Is there a gap in a qubit chain with the moves 0011 ↔ 1001 and 0110 ↔ 1010?

Each site of an infinite chain has the states |0⟩, |1⟩, and H = Σhᵢ, where hᵢ acts on 4 consecutive sites as 2P₁ + P₂ + P₃, with orthogonal projectors on
P₁: |0011⟩ − 2|1001⟩
P₂: 3|0110⟩ + |1010⟩
P₃: the span of |0101⟩, |0111⟩, |1111⟩
Bound Δ, the infimum of the positive spectrum over all finite defects and domain walls between zero-energy states.

All bounds are rounded outwards (lower ones down, upper ones up). The percentage width comes from the printed bounds, as does the percentage after “at least”, which is rounded down.

The moves conserve the count N(1). Up to period 3, the repeating pattern on which no term acts is 0.

Upper bounds. H maps a finite defect in such patterns only to other shapes and positions of it, and any positive level among these is at least Δ. A search of hundreds of defects for low levels gave these examples:
- …000 10111011 000… and …000 10111101 000… form a closed class, which stays in place. On it 10H = [[29,3], [3,31]]. Here the lowest level is (30 − √10)/10 ≤ 2.684.
- …000 10111 000… cannot move. On it H = 2.
- …000 11 000…, …000 101 000… and …000 1001 000… form a closed class, which stays in place. On it 10H = [[13,3,−8], [3,11,0], [−8,0,16]]. Here the lowest level is at most 0.537580, a root of 50x³ − 200x² + 227x − 72.

On 5 sites, h₁+h₂ splits the strings on which it acts into connected classes:
00011 01001: [[2,−4], [−4,8]]/5, eigenvalues 0, 2
00101 (and 4 more with this spectrum): 1
00110 01010 10010: [[13,3,−8], [3,11,0], [−8,0,16]]/10, characteristic polynomial 50x³ − 200x² + 227x − 72, eigenvalues 0.538, 1.17, 2.30
00111 10011 11001: [[7,−4,0], [−4,10,−4], [0,−4,8]]/5, characteristic polynomial 25x³ − 125x² + 174x − 64, eigenvalues 0.585, 1.50, 2.91
01100 10100 (and 1 more with this spectrum): [[9,3], [3,1]]/10, eigenvalues 0, 1
01101 10101: [[9,3], [3,11]]/10, characteristic polynomial 10x² − 20x + 9, eigenvalues (10 − √10)/10, (10 + √10)/10
01111 (and 1 more with this spectrum): 2

On 7 sites, h₁+h₂+h₃+h₄ has these lowest classes:
0000110 0001010 0010010 (and 2 more with this spectrum): [[13,3,−8], [3,11,0], [−8,0,16]]/10, characteristic polynomial 50x³ − 200x² + 227x − 72, eigenvalues 0.538, 1.17, 2.30
0000111 0010011 0011001 0100011 0101001 1000011 1001001: [[14,−8,0,0,0,0,0], [−8,20,−8,0,0,0,0], [0,−8,29,0,3,0,−8], [0,0,0,4,−8,0,0], [0,0,3,−8,27,0,0], [0,0,0,0,0,4,−8], [0,0,−8,0,0,−8,32]]/10, eigenvalues 0.142, 0.170, 0.728, 1.94, …
the 9 strings connected to 0001110: eigenvalues 0.601, 0.911, 0.966, 1.95, …
the 9 strings connected to 0001111: eigenvalues 0.0111, 0.725, 1.50, 1.84, …
0011100 0101100 0110100 1001100 1010100 1100100: [[14,0,0,−8,0,0], [0,19,3,0,0,0], [0,3,10,0,3,0], [−8,0,0,29,3,−8], [0,0,3,3,12,0], [0,0,0,−8,0,16]]/10, eigenvalues 0.684, 0.869, 1.37, 1.51, …
the 9 strings connected to 0011110: eigenvalues 0.707, 0.978, 1.08, 1.39, …
1011011 1101011 (and 2 more with this spectrum): [[9,3], [3,11]]/10, characteristic polynomial 10x² − 20x + 9, eigenvalues (10 − √10)/10, (10 + √10)/10

A short certificate, checked exactly, is M = 0.2{h₁,h₂} + 0.2{h₂,h₃} + 0.32{h₃,h₄} + 0.28{h₄,h₅} + 0.4{h₁,h₃} + 0.53{h₂,h₄} + 0.07{h₃,h₅} + 0.87{h₁,h₄} + 0.13{h₂,h₅} + {h₁,h₅} + ΣᵢΣ_P aᵢ(P) g(P) Pᵢ ≥ 0, where h = Σg(P) P:
projector | g | a₁, a₂, a₃, a₄, a₅ | g − Σa
P₁ | 2 | 0.4, 0.3, 0.25, 0.5, 0.32 | 0.23
P₂ | 1 | 0.03, 0.06, 0.1, 0.31, 0.27 | 0.23
P₃ | 1 | 0.25, 0.1, 0.08, 0.2, 0.14 | 0.23
The anticommutators have total weight 1 at each distance up to 4, as in H², and farther terms commute and have products ≥ 0. So the translates of M add up to at most H² − 0.23H, and Δ ≥ 0.23.

Lower bounds. Let εₘ be the least nonzero level of m consecutive terms with open ends. Terms more than 3 apart commute, so their products are ≥ 0, and ‖h‖ ≤ 2. Squaring the block and adding its translates, as Knabe did, then gives Δ ≥ (mεₘ − 3² × 2)/(m − 3), which no length below makes positive. More flexibly, a semidefinite program makes Σᵢⱼhᵢhⱼ/(m − |i − j|) − γΣhᵢ/m + Y⊗1 − 1⊗Y ≥ 0 on the block, where Y acts on the excited states of m − 1 terms, within each class of strings that they connect. Over all translates Y cancels and only distant products are missing, so H² ≥ γH and Δ ≥ γ.
m | largest matrix | εₘ ≥ | in the class of | unknowns in Y | γ | seconds
4 | 9 | 0.0111 | 0001111 | 88 | fails (≈ −1.5) | 0.1
5 | 18 | 0.0111 | 00011111 | 292 | 0.537579 | 0.5
6 | 30 | 0.1328 | 000011111 | – | not run | 0.1
7 | 60 | 0.1333 | 0000111111 | – | not run | 0.2
8 | 103 | 0.1420 | 00000000111 | – | not run | 0.3
9 | 205 | 0.1420 | 000000000111 | – | not run | 0.5

What mattered at m = 5. Each version of that inequality is limited by a worst block state (uncertified), whose products at distance 0, 1, … add up to about the best γ, in units of its energy. With Y = 0 it has ≈0, 51, 2, ≈0, 47% of its energy on successive terms, whereas Y forces equal shares.
version | % of its energy in the leading parts of h | products by distance | γ
Y = 0 | P₁: 97, P₂: 2, P₃: 1 | 1.975, −0.157, 0.120, −4.320, ≈0 | none
no products beyond distance 3 | P₂: 61, P₃: 29, P₁: 10 | 1.103, −0.565, ≈0, ≈0 | 0.537579
full | P₂: 61, P₃: 29, P₁: 10 | 1.103, −0.565, ≈0, ≈0, ≈0 | 0.537579

So 0.537579 ≤ Δ ≤ 0.537580, a width of under 0.001% of the upper bound. The level ε₉ ≤ 0.1421, with ≈0, ≈0, ≈0, ≈0, ≈0, 63, <1, 1, 36% of its energy on successive terms (averaged over its degenerate states), lies at least 73% below Δ: the ends put it inside the bulk gap.